Three lower bounds compared for a three-term power-law potential on the half-line

(a) A particle on the half-line x > 0, with ψ(0) = 0, has H = −d²/dx² + V with V = x⁴ + x/2 − 2/x (ħ²/2m = 1). E₀ is its lowest energy. Bound E₀ by a solvable potential, by a factorization and by Temple's inequality.
(b) As in (a), with V = x⁴ + 2x − 2/x.

Bounds are rounded outwards (lower ones down, upper ones up), and energy variances are rounded up. Gaps, percentages and ratios of misses come from the rounded numbers as printed.

(a) Writing ψ = xf(x) makes f a radial function in 3 dimensions, with ∇²f = f″ + 2f′/x and weight x².

The isotonic potential V₀ = 361x²/100 − 6/(25x²) has levels eₙ = (19/10)(4n + 11/5). Since
  x²(V − V₀ + 107/25) = x⁶ − 361x⁴/100 + x³/2 + 107x²/25 − 2x + 6/25 = (x − 1/4)²[(x − 4/3)²(x² + 19x/6 + 1493/1200) + 2(x − 9/10)² + 11x/1350 + 11/1350] + 3x³/80 + 89x²/6400 ≥ 0
min–max gives E₀ ≥ 209/50 − 107/25 = −1/10.

For real W(x), integrating ‖f′ + Wf‖² by parts gives H = A†A + U, with A = d/dx + W and U = V + div W − W², where div W = W′ + 2W/x (it is enough to treat f that vanish near x = 0). As A†A ≥ 0, E₀ ≥ inf U, and a number lies under U if the difference can be written with no negative term. With W = bx² + a, U = (1 − b²)x⁴ − 2abx² + (4b + 1/2)x − a² + (2a − 2)/x, and inf U is largest near a = 1.25 and b = 0.886. For W = 7x²/8 + 5/4,
  div W = 7x/2 + 5/(2x) and W² = 49x⁴/64 + 35x²/16 + 25/16
  U = 15x⁴/64 − 35x²/16 + 4x − 25/16 + 1/(2x)
  x(U − 9/10) = 15x⁵/64 − 35x³/16 + 4x² − 197x/80 + 1/2 = (x − 1/2)²[(15/64)x(x − 3/2)² + (15/16)(x − 65/48)² + 7733/61440] + (867/10240)(x − 23/34)² ≥ 0
so E₀ ≥ 9/10 = 0.9.

Let E₁ be the next level. The isotonic potential V₀ = 4x² − 2/(9x²) has levels eₙ = 2(4n + 7/3). Since
  x²(V − V₀ + 5) = x⁶ − 4x⁴ + x³/2 + 5x² − 2x + 2/9 = (x − 4/3)²[(x − 1/4)²(x² + 19x/6 + 41/48) + 2(x − 17/96)² + 41/4608] + 109x³/432 + x²/216 ≥ 0
min–max gives E₁ ≥ 38/3 − 5 = 23/3. If E₁ ≥ ρ, then (H − E₀)(H − ρ) ≥ 0, so a state of mean energy η < ρ and variance σ² gives Temple's bounds η − σ²/(ρ − η) ≤ E₀ ≤ η.

For f = (1 + 3x)φ with φ = e^(−3x), (H − 1)f = (3x⁵ + x⁴ + 3x²/2 − 59x/2 + 20 − 2/x)φ. Averaging over the normalized φ², ⟨xⁿ⁺¹⟩/⟨xⁿ⟩ = (n + 3)/6, so ⟨1/x²⟩ = 18, ⟨1/x⟩ = 3, ⟨x⟩ = 1/2, ⟨x²⟩ = 1/3, ⟨x³⟩ = 5/18, ⟨x⁴⟩ = 5/18, ⟨x⁵⟩ = 35/108, ⟨x⁶⟩ = 35/81, ⟨x⁷⟩ = 35/54, ⟨x⁸⟩ = 175/162, ⟨x⁹⟩ = 1925/972 and ⟨x¹⁰⟩ = 1925/486. Then
  ‖f‖² = ⟨9x² + 6x + 1⟩ = 3 + 3 + 1 = 7
  (f, (H − 1)f) = ⟨9x⁶ + 6x⁵ + x⁴ + 9x³/2 − 87x² + 61x/2 + 14 − 2/x⟩ = 35/9 + 35/18 + 5/18 + 5/4 − 29 + 61/4 + 14 − 6 = 29/18
  ‖(H − 1)f‖² = ⟨9x¹⁰ + 6x⁹ + x⁸ + 9x⁷ − 174x⁶ + 61x⁵ + 121x⁴/4 − 185x³/2 + 3721x²/4 − 1186x + 518 − 80/x + 4/x²⟩ = 1925/54 + 1925/162 + 175/162 + 35/6 − 2030/27 + 2135/108 + 605/72 − 925/36 + 3721/12 − 593 + 518 − 240 + 72 = 3515/72
so η = 1 + (29/18)/7 = 155/126 and σ² = (3515/72)/7 − (29/126)² < 6.93. Thus E₀ ≥ 155/126 − 6.93/(23/3 − 155/126) > 0.15.

So 0.90 ≤ E₀ ≤ 1.24, a gap of 9.7% of the kinetic energy (3.49). Numerically (uncertified) E₀ ≈ 1.034. On the same scale the lower bounds −0.10, 0.90 and 0.15 miss it by 32%, 3.8% and 25%, and the upper by 5.9%. Here the factorization comes 0.884/0.134 ≈ 6.6 times closer than Temple's inequality.

(b) The Coulomb potential V₀ = −3/x has levels eₙ = −9/(4(n + 1)²). Since
  x(V − V₀ − 14/5) = x⁵ + 2x² − 14x/5 + 1 = (49/25)(x − 5/7)² + x⁵ + x²/25 ≥ 0
min–max gives E₀ ≥ −9/4 + 14/5 = 11/20.

With W = bx² + a, U = (1 − b²)x⁴ − 2abx² + (4b + 2)x − a² + (2a − 2)/x, and inf U is largest near a = 1.43 and b = 0.916. For W = 9x²/10 + 7/5,
  div W = 18x/5 + 14/(5x) and W² = 81x⁴/100 + 63x²/25 + 49/25
  U = 19x⁴/100 − 63x²/25 + 28x/5 − 49/25 + 4/(5x)
  x(U − 9/5) = 19x⁵/100 − 63x³/25 + 28x²/5 − 94x/25 + 4/5 = (x − 1/2)²[(x − 2)²(19x/100 + 127/160) + 5x²/32 + 3x/80] + 3x/320 + 1/160 ≥ 0
so E₀ ≥ 9/5 = 1.8.

The isotonic potential V₀ = 81x²/16 − 15/(64x²) has levels eₙ = (9/4)(4n + 9/4). Since
  x²(V − V₀ + 977/192) = x⁶ − 81x⁴/16 + 2x³ + 977x²/192 − 2x + 15/64 = (x − 3/2)²[(x − 1/4)²(x² + 4x/3 + 5/3) + 217x³/108 + 11x²/72] + 17x⁵/108 ≥ 0
min–max gives E₁ ≥ 225/16 − 977/192 = 1723/192 > 26/3.

For f = (1 + 2x)φ with φ = e^(−3x), (H − 2)f = (2x⁵ + x⁴ + 4x² − 20x + 9)φ. Averaging over the normalized φ², ⟨xⁿ⁺¹⟩/⟨xⁿ⟩ = (n + 3)/6, so ⟨x⟩ = 1/2, ⟨x²⟩ = 1/3, ⟨x³⟩ = 5/18, ⟨x⁴⟩ = 5/18, ⟨x⁵⟩ = 35/108, ⟨x⁶⟩ = 35/81, ⟨x⁷⟩ = 35/54, ⟨x⁸⟩ = 175/162, ⟨x⁹⟩ = 1925/972 and ⟨x¹⁰⟩ = 1925/486. Then
  ‖f‖² = ⟨4x² + 4x + 1⟩ = 4/3 + 2 + 1 = 13/3
  (f, (H − 2)f) = ⟨4x⁶ + 4x⁵ + x⁴ + 8x³ − 36x² − 2x + 9⟩ = 140/81 + 35/27 + 5/18 + 20/9 − 12 − 1 + 9 = 247/162
  ‖(H − 2)f‖² = ⟨4x¹⁰ + 4x⁹ + x⁸ + 16x⁷ − 72x⁶ − 4x⁵ + 34x⁴ − 160x³ + 472x² − 360x + 81⟩ = 3850/243 + 1925/243 + 175/162 + 280/27 − 280/9 − 35/27 + 85/9 − 400/9 + 472/3 − 180 + 81 = 4235/162
so η = 2 + (247/162)/(13/3) = 127/54 and σ² = (4235/162)/(13/3) − (19/54)² < 5.91. Thus E₀ ≥ 127/54 − 5.91/(26/3 − 127/54) > 1.41.

So 1.80 ≤ E₀ ≤ 2.36, a gap of 15% of the kinetic energy (3.86). Numerically (uncertified) E₀ ≈ 2.118. On the same scale the lower bounds 0.55, 1.80 and 1.41 miss it by 41%, 8.2% and 18%, and the upper by 6.3%. Here the factorization comes 0.708/0.318 ≈ 2.2 times closer than Temple's inequality.